A nuclear rotor with a frozen quasiparticle at spin 41/2: bounds from sums of squares

A rigid core with rotational constants a_k = 3, 6, 1 carries a fixed angular momentum j = (0, 0, 9/2). Its energy is Σ a_k (S_k − j_k)², less the constant 20.25. On the 42 states of S = 41/2, with [S_x, S_y] = iS_z,
H = 3 S_x² + 6 S_y² + S_z² − 9 S_z.
Bound the lowest eigenvalue E.

Bounds are rounded outwards (lower ones down, upper ones up). Gaps and percentages come from the printed numbers, unless stated otherwise.

A coherent state along the unit vector n has ⟨S_x²⟩ = 410 n_x² + 10.25, so ⟨H⟩ = 1230 n_x² + 2460 n_y² + 410 n_z² − 184.5 n_z + 102.5. At n = (0, 0, 1), E ≤ 328.00. At the unrounded minimum the curvatures of ⟨H⟩/S are 89.00 and 209.0, so harmonic fluctuations would lower its 328.000 by (√209.0 − √89.00)²/4, to 321.693 (uncertified). With m the projection on the unrounded best n, the states m = 39/2 and 37/2 lie 149 and 291 above m = 41/2, and |⟨41/2|H|37/2⟩| ≈ 43.0. Mixing m ≥ 37/2 gives E ≤ 321.793, m ≥ 33/2 gives E ≤ 321.405 and m ≥ 25/2 gives E ≤ 321.382.

Berezin–Lieb. H is an integral over coherent-state projectors, which resolve the identity, of a function found by S_x → 21.5 n_x and S_x² → 21.5·22 n_x² − 10.75. So E is at least that function's minimum on the sphere. The function is 1419 n_x² + 2838 n_y² + 473 n_z² − 193.5 n_z − 107.5. Adding −378.4 (n² − 1) and completing squares, E ≥ −107.5 + 378.4 − 96.75²/94.6 ≥ 171.95.

Real squares. Adding −0.79 times the Casimir S_x² + S_y² + S_z² = 440.75 gives H − 348.1925 = 2.21 S_x² + 5.21 S_y² + 0.21 S_z² − 9 S_z. Completing each square, E ≥ 348.1925 − 4.5²/0.21 ≥ 251.76. Equality would need the sharp values S_x = 0, S_y = 0 and S_z ≈ 21.4, against ΔS_x ΔS_y ≥ |⟨S_z⟩|/2 ≈ 10.7.

Complex squares are positive too, and bring in the commutators:
A = 2.1389 S_x + 3.3153 iS_y, A†A = 4.57489321 S_x² + 10.99121409 S_y² − 7.09109517 S_z,
B = 0.1389 S_z − 2.84235, B†B = 0.01929321 S_z² − 0.78960483 S_z + 8.0789535225.
With −0.8611 times the Casimir,
H − 379.529825 = 2.1389 S_x² + 5.1389 S_y² + 0.1389 S_z² − 9 S_z = A†A/2.1389 + B†B/0.1389 + r S_y² − 2.84235²/0.1389,
where r = 5.1389 − 3.3153²/2.1389 ≈ 0.00018 > 0. So E ≥ 379.529825 − 2.84235²/0.1389 ≥ 321.366.

Diagonalization gives E ≤ 321.38178, which is about 6.62 below the best coherent state's 328.000. Gaps are shares of that 6.62. The ground state's unrounded moments give ⟨A†A/2.1389⟩ ≈ 3.9×10⁻⁵, ⟨B†B/0.1389⟩ ≈ 0.015 and ⟨r S_y²⟩ ≈ 0.0012. The harmonic estimate is too high by 4.7%. The best sums of squares of polynomials of degree d in the spin give these bounds, beside the (uncertified) moments of their dual solutions. Each row has its own certificate, which isn't printed, so d = 1 can beat the rounded squares above.
d | operators | E ≥ | gap | ⟨S_x²⟩ | ⟨S_y²⟩ | ⟨S_z²⟩ | ⟨S_z⟩ | time
1 | 4 | 321.36719 | 0.22% | 15.85 | 6.60 | 418.30 | 20.45 | 30 ms
2 | 9 | 321.38177 | 0.00015% | 15.83 | 6.60 | 418.31 | 20.45 | 60 ms
exact | – | 321.38177 | – | 15.83 | 6.60 | 418.31 | 20.45 | –

For other spins, with the linear terms multiplied by S/20.5, the energy, that scale and each method's gap are below. The row S = 41/2 uses the figures above, and the others unrounded ones.
S | E ≤ | scale | Berezin–Lieb | real squares | d = 1 | d = 2
5 | 34.78 | 1.75 | 2227% | 961% | 273% | 1.3%
10 | 97.79 | 3.31 | 2254% | 1022% | 0.20% | ≤0.01%
41/2 | 321.39 | 6.62 | 2257% | 1052% | 0.22% | 0.00015%
41 | 1114.41 | 13.1 | 2257% | 1065% | 0.14% | ≤0.01%
82 | 4114.97 | 26.0 | 2256% | 1071% | 0.076% | ≤0.01%